The order of the low levels of BeHe₂⁶⁺ (isosceles triangle with apex angle 30°, R = 1 bohr)

Two electrons move in the continuum around fixed nuclei: He(1) and He(2) are each a distance R from Be, at an angle of 30°, where R = 1. In atomic units Ĥ = h₁ + h₂ + 1/r₁₂, with h = −∇²/2 − 2/r_He(1) − 4/r_Be − 2/r_He(2). Energies omit the nuclear repulsion, 4/0.5176 + 2·8/1 ≈ 23.73. The point group is C2v, with He(1) at (0, 0.26, −0.48), Be at (0, 0, 0.48) and He(2) at (0, −0.26, −0.48). Levels are numbered 1¹A₁, 2¹A₁, … in each sector. How much of their order can be proved?

Bounds are rounded outwards (lower ones down, upper ones up). Gaps come from the printed numbers.

The states of h below −1.6 are counted by the eigenvalues above 1 of its Birman–Schwinger kernel. Expanding that in 1950 Sturmians, with a bound on the rest, shows that eigenvalue number 30 is at most 0.956, so there are only 29: 12×a₁ + 7×b₂ + 7×b₁ + 3×a₂. Gaussian orbitals |i⟩ approximate those, and 3×a₁ + 2×b₂ + 2×b₁ more allow for correlation. Bounds on their residuals prove h ≥ Σ eᵢ|i⟩⟨i| − 1.6(1 − P), where P projects on all 36. These are the main ones used below, with their radius about the centre of charge, their mean inverse distance from each kind of centre (which shows where they sit) and their e:

orbital | √⟨r²⟩ | ⟨1/r_He(1)⟩ | ⟨1/r_Be⟩ | e
1a₁ | 0.596 | 1.21 | 3.67 | −12.250
2a₁ | 0.720 | 2.31 | 1.56 | −9.233
1b₂ | 0.944 | 1.40 | 1.11 | −5.973
1b₁ | 1.01 | 1.06 | 1.17 | −5.513
3a₁ | 1.4 | 0.80 | 1.07 | −4.522
4a₁ | 1.2 | 1.11 | 1.17 | −4.193
2b₂ | 1.3 | 1.01 | 1.01 | −3.881
5a₁ | 1.7 | 0.83 | 0.80 | −3.622

Without repulsion a configuration has its bare energy, the sum of its e. A state with an electron outside P is only known to lie above −12.250 − 1.6 = −13.850, a ceiling on every bound from these orbitals. Bazley's projection restores part of the repulsion: by Cauchy–Schwarz, 1/r₁₂ is at least the operator that is (Q r₁₂ Q)⁻¹ on a set Q of configurations and 0 elsewhere, so that replacement lowers every level. Here Q holds all 1296 products, and the true Ĥ in the same space gives upper bounds (41 s). Each gap is relative to the level's distance below the one-electron ion at −12.248.

level | leading configuration (uncertified) | its bare energy | lower | upper | gap
1¹A₁ | (1a₁)² 95% | −12.250 − 12.250 = −24.500 | −22.589 | −22.437 | 1.5%
1³A₁ | 1a₁ 2a₁ over 99% | −12.250 − 9.233 = −21.483 | −20.470 | −20.449 | 0.26%
2¹A₁ | 1a₁ 2a₁ 94% | −12.250 − 9.233 = −21.483 | −19.972 | −19.818 | 2.0%
1³B₂ | 1a₁ 1b₂ 99% | −12.250 − 5.973 = −18.223 | −17.244 | −17.216 | 0.56%
1¹B₂ | 1a₁ 1b₂ 97% | −12.250 − 5.973 = −18.223 | −17.127 | −17.066 | 1.3%
3¹A₁ | (2a₁)² 97% | −9.233 − 9.233 = −18.466 | −16.968 | −16.835 | 2.9%
1³B₁ | 1a₁ 1b₁ 98% | −12.250 − 5.513 = −17.763 | −16.780 | −16.753 | 0.60%
1¹B₁ | 1a₁ 1b₁ 97% | −12.250 − 5.513 = −17.763 | −16.662 | −16.602 | 1.4%
2³A₁ | 1a₁ 3a₁ 96% | −12.250 − 4.522 = −16.772 | −15.954 | −15.935 | 0.52%
4¹A₁ | 1a₁ 3a₁ 92% | −12.250 − 4.522 = −16.772 | −15.866 | −15.816 | 1.4%
3³A₁ | 1a₁ 4a₁ 94% | −12.250 − 4.193 = −16.443 | −15.593 | −15.555 | 1.1%
5¹A₁ | 1a₁ 4a₁ 90% | −12.250 − 4.193 = −16.443 | −15.492 | −15.385 | 3.4%
2³B₂ | 1a₁ 2b₂ 97% | −12.250 − 3.881 = −16.131 | −15.290 | −15.243 | 1.6%
2¹B₂ | 1a₁ 2b₂ 93% | −12.250 − 3.881 = −16.131 | −15.256 | −15.187 | 2.3%
4³A₁ | 1a₁ 5a₁ 93% | −12.250 − 3.622 = −15.872 | −15.176 | −15.152 | 0.83%

The same calculation puts every other level at −15.137 or above, so exactly 8·1 + 7·3 = 29 states lie lower, counting each level's spin and spatial degeneracy. The proved order is 1¹A₁ < 1³A₁ < 2¹A₁ < 1³B₂ < 1¹B₂ < 3¹A₁ < 1³B₁ < 1¹B₁ < 2³A₁ < 4¹A₁ < 3³A₁ < 5¹A₁ < {2³B₂, 2¹B₂} < 4³A₁, with overlapping enclosures in braces. Repulsion puts 1¹B₂ below 3¹A₁, although 1a₁ 1b₂ starts 0.243 above (2a₁)².

Separate Temple–Lehmann bounds with correlated Gaussians narrow 1¹A₁ to [−22.4466361, −22.4465882], 1³A₁ to [−20.4502049, −20.4501780] and 1³B₂ to [−17.219746, −17.219352].

Where one configuration makes up at least half of both a triplet and a singlet of the same symmetry, the best of these enclosures test Hund's rule. The means are those of the pure configuration in each spin:

configuration | levels | ⟨r₁₂⟩ | ⟨1/r₁₂⟩ | singlet − triplet | lower level
1a₁ 2a₁ | 1³A₁, 2¹A₁ | 1.08, 0.856 | 1.04, 1.65 | [0.4781780, 0.6322049] | triplet
1a₁ 1b₂ | 1³B₂, 1¹B₂ | 1.12, 1.03 | 1.03, 1.23 | [0.092352, 0.153746] | triplet
1a₁ 1b₁ | 1³B₁, 1¹B₁ | 1.12, 1.03 | 1.04, 1.25 | [0.091, 0.178] | triplet
1a₁ 3a₁ | 2³A₁, 4¹A₁ | 1.36, 1.32 | 0.881, 1.06 | [0.069, 0.138] | triplet
1a₁ 4a₁ | 3³A₁, 5¹A₁ | 1.30, 1.28 | 0.933, 1.12 | [0.063, 0.208] | triplet
1a₁ 2b₂ | 2³B₂, 2¹B₂ | 1.30, 1.27 | 0.922, 1.02 | [−0.013, 0.103] | undecided